A spin glass with unequal bonds on the two-leg ladder, repeating every 24 sites

The infinite two-leg ladder consists of the integer points (x, y) with y = 0 or 1, with metric R² = x² + y². Spins σ = ±1 have H = −Σ J σσ′, with bonds on the pairs at R² = 1. The couplings have period (12,0). A cell's sites are a (0,0), b (1,0), c (2,0), d (3,0), e (4,0), f (5,0), g (6,0), h (7,0), i (8,0), j (9,0), k (10,0), l (11,0), m (0,1), n (1,1), o (2,1), p (3,1), q (4,1), r (5,1), s (6,1), t (7,1), u (8,1), v (9,1), w (10,1), x (11,1). Two letters name a bond, which may cross into the next cell. Unless listed, J = 1.

Sample 1: J = −1 on rs, vw; J = −2 on gh; J = 2 on am, fr, hi, jk, kl, pq, st, wx; J = −3 on mx; J = 3 on bn, ef, eq, no, op.
Sample 2: J = −1 on iu, jk, jv, op; J = −2 on kw; J = 2 on am, de, dp, eq, ij, st; J = −3 on al; J = 3 on gs, hi, kl.
Sample 3: J = −1 on fr, gs, ht, kl, qr, uv; J = 2 on am, eq, fg, gh, jk, lx, pq, rs; J = −3 on al, dp; J = 3 on bn, iu, op, vw.
Sample 4: J = −1 on fg, no, pq, tu; J = −2 on de; J = 2 on ab, co, eq, jk; J = −3 on wx; J = 3 on bn, ef, hi, ij, jv, kl, mx, op.

Bound each sample's ground-state energy per cell, E₀, over all configurations of the infinite lattice.

Per cell, E = −S + 2W, where S is the sum of the strengths |J|, and W is that sum over the broken (positive) terms. A loop with a negative product of J is frustrated: it must break a bond. If such loops are weighted so that those through each term add to at most its strength, their total weight is at most W. Those tried here repeat no letter, and loops must close in the infinite lattice.

Sample 1 has S = 57. Its shortest candidates have 4 terms (alxm, fgsr, ghts, jkwv), and the best weights give W ≥ 3.
The certificate puts weight 1 on alxm, ghts, jkwv. So E₀ ≥ −57 + 2·3 = −51.
Setting σ = +1 only on h, i, j, k, l, s, t, u, v, w, x breaks al, gs, vw, so W = 3 and E₀ = −51.

Sample 2 has S = 51. Its shortest candidates have 4 terms (alxm, cdpo, hiut, jkwv, klxw), and the best weights give W ≥ 4.
The certificate puts weight 1 on cdpo, hiut, jkwv, klxw. So E₀ ≥ −51 + 2·4 = −43.
Setting σ = +1 only on k, l breaks iu, jv, lx, op, so W = 4 and E₀ = −43. A ground state can break terms with spare strength only at zero density, and here these are ab, al, am, bc, bn, de, dp, ef, eq, fg, fr, gh, gs, hi, ij, kl, mn, mx, no, pq, qr, rs, st, uv.

Sample 3 has S = 56. Its shortest candidates have 4 terms (alxm, cdpo, deqp, hiut, ijvu, klxw), and the best weights give W ≥ 6.
The certificate puts weight 1 on alxm, cdpo, deqp, hiut, ijvu, klxw. So E₀ ≥ −56 + 2·6 = −44.
Setting σ = +1 only on d, j, k, l, r, s, t, v, w, x breaks cd, de, ij, kl, mx, tu, so W = 6 and E₀ = −44. Strength is spare on ab, al, am, bc, bn, dp, ef, eq, fg, fr, gh, gs, iu, jk, mn, no, op, pq, qr, rs, st, vw.

Sample 4 has S = 59. Its shortest candidates have 4 terms (bcon, fgsr, hiut, klxw), and the best weights give W ≥ 4. Breaking bc, fg, ht, kw in every cell would pay for these, but gives ghiuts no break. Allowing up to 6 terms (12 candidates) gives 5.
The certificate puts weight 1 on bcon, fgsr, hiut, alkwxm, jklxwv. So E₀ ≥ −59 + 2·5 = −49.
Setting σ = −1 only on a, b, e, f, m, n, q, r, x breaks al, bc, lx, rs, tu, so W = 5 and E₀ = −49. The shortest loops proved 80% of W. Strength is spare on ab, bn, cd, co, de, dp, ef, eq, gh, hi, ij, jk, jv, kl, mn, mx, op, pq, qr, st, uv, wx.

All this took 0.1 s, with the cell's loops already listed.